Stability against breakup of d π⁺ d̄ μ⁻

Four point charges move in continuous three-dimensional space, with H = Σ pᵢ²/2mᵢ + Σᵢ<ⱼ qᵢqⱼ/rᵢⱼ and ħ = 1. Particles 1 to 4 are d, d̄, π⁺, μ⁻, with charges +1, −1, +1, −1 and masses 17.75, 17.75, 1.321, 1 in muon masses, so that energies are in muonic hartree. Only Coulomb forces act, and nothing decays. E is the bottom of the spectrum, at zero total momentum. Labels such as 12 name groups of particles. Is there a bound state, and by how much?

All bounds are rounded outwards (lower ones down, upper ones up). Percentages come from the printed numbers and, except the first trial function's, are rounded down.

By the HVZ theorem the continuum starts at the lowest breakup into two fragments. A trial energy proves binding only against lower bounds on those. A fragment with no attraction counts as 0, and a pair with attraction −g/r and ν = 1/mᵢ + 1/mⱼ has −g²/(2ν). Triples are bounded below by a verified local energy (Barta) or by their pairs. Upper bounds come from Gaussians or from their own breakups. Rounded outwards:
12 (d d̄): g = 1, ν = 1/17.75 + 1/17.75, energy −4.4375
14 (d μ⁻): g = 1, ν = 1/17.75 + 1, energy [−0.473334, −0.473333]
23 (d̄ π⁺): g = 1, ν = 1/17.75 + 1/1.321, energy [−0.614749, −0.614748]
34 (π⁺ μ⁻): g = 1, ν = 1/1.321 + 1, energy [−0.284576, −0.284575]
123 (d d̄ π⁺): [−4.443960, −4.437500], not shown to be below its pair 12
124 (d d̄ μ⁻): [−4.444640, −4.437500], not shown to be below its pair 12
134 (d π⁺ μ⁻): [−0.474120, −0.473333], not shown to be below its pair 14
234 (d̄ π⁺ μ⁻): [−0.615650, −0.614748], not shown to be below its pair 23

The breakups are:
fragments | their charges | energy
12 + 34 | 0, 0 | [−4.722076, −4.722075]
124 + 3 | −1, +1 | [−4.444640, −4.437500]
123 + 4 | +1, −1 | [−4.443960, −4.437500]
14 + 23 | 0, 0 | [−1.088083, −1.088081]
234 + 1 | −1, +1 | [−0.615650, −0.614748]
134 + 2 | +1, −1 | [−0.474120, −0.473333]
13 + 24 | +2, −2 | 0
The lowest is 12 + 34.

A first trial function is exp(−Σ aᵢⱼrᵢⱼ²), with a₁₂ = 22, a₁₄ = 0.0017, a₂₃ = 0.0029, a₃₄ = 0.091 and the rest zero. Its kinetic energy is (3/2)Σaν ≈ (3/2)(22 × 0.1127 + 0.0017 × 1.056 + 0.0029 × 0.8133 + 0.091 × 1.757) ≈ 3.97. Each ⟨1/r⟩ is √(8/(πΩ)), where Ω is the pair's resistance in a network of conductances aᵢⱼ: Ω₁₂ = 0.04545, Ω₁₃ = 218.9, Ω₁₄ = 221.7, Ω₂₃ = 218.9, Ω₂₄ = 221.7, Ω₃₄ = 10.86. The potential energy is −7.485 + 0.1079 − 0.1072 − 0.1079 + 0.1072 − 0.4842 ≈ −7.97. The total, about −4.00, is 15% short of −4.722076.

Sums of such Gaussians, with every aᵢⱼ locally optimized as a random search adds terms, under a growing cap on their widths, give in ball arithmetic the upper bounds U. Margins are relative, and rounded down.
Gaussians | U | margin below −4.722076 | seconds
1 | −4.0053 | −15.2% | 0.06
3 | −4.6501 | −1.53% | 0.2
8 | −4.7121 | −0.212% | 0.6
20 | −4.721288 | −0.0167% | 1.4
60 | −4.721955 | −0.00257% | 3.0
200 | −4.722020 | −0.00119% | 12

The best U stays 5.5×10⁻⁵ above the fragments' upper bound, with ⟨r₂₄⟩ = 100 in the last trial state. So no binding is found, though these bounds don't exclude it. A separate splitting of H into triples gives E ≥ −4.736, so the binding energy is at most 0.0140.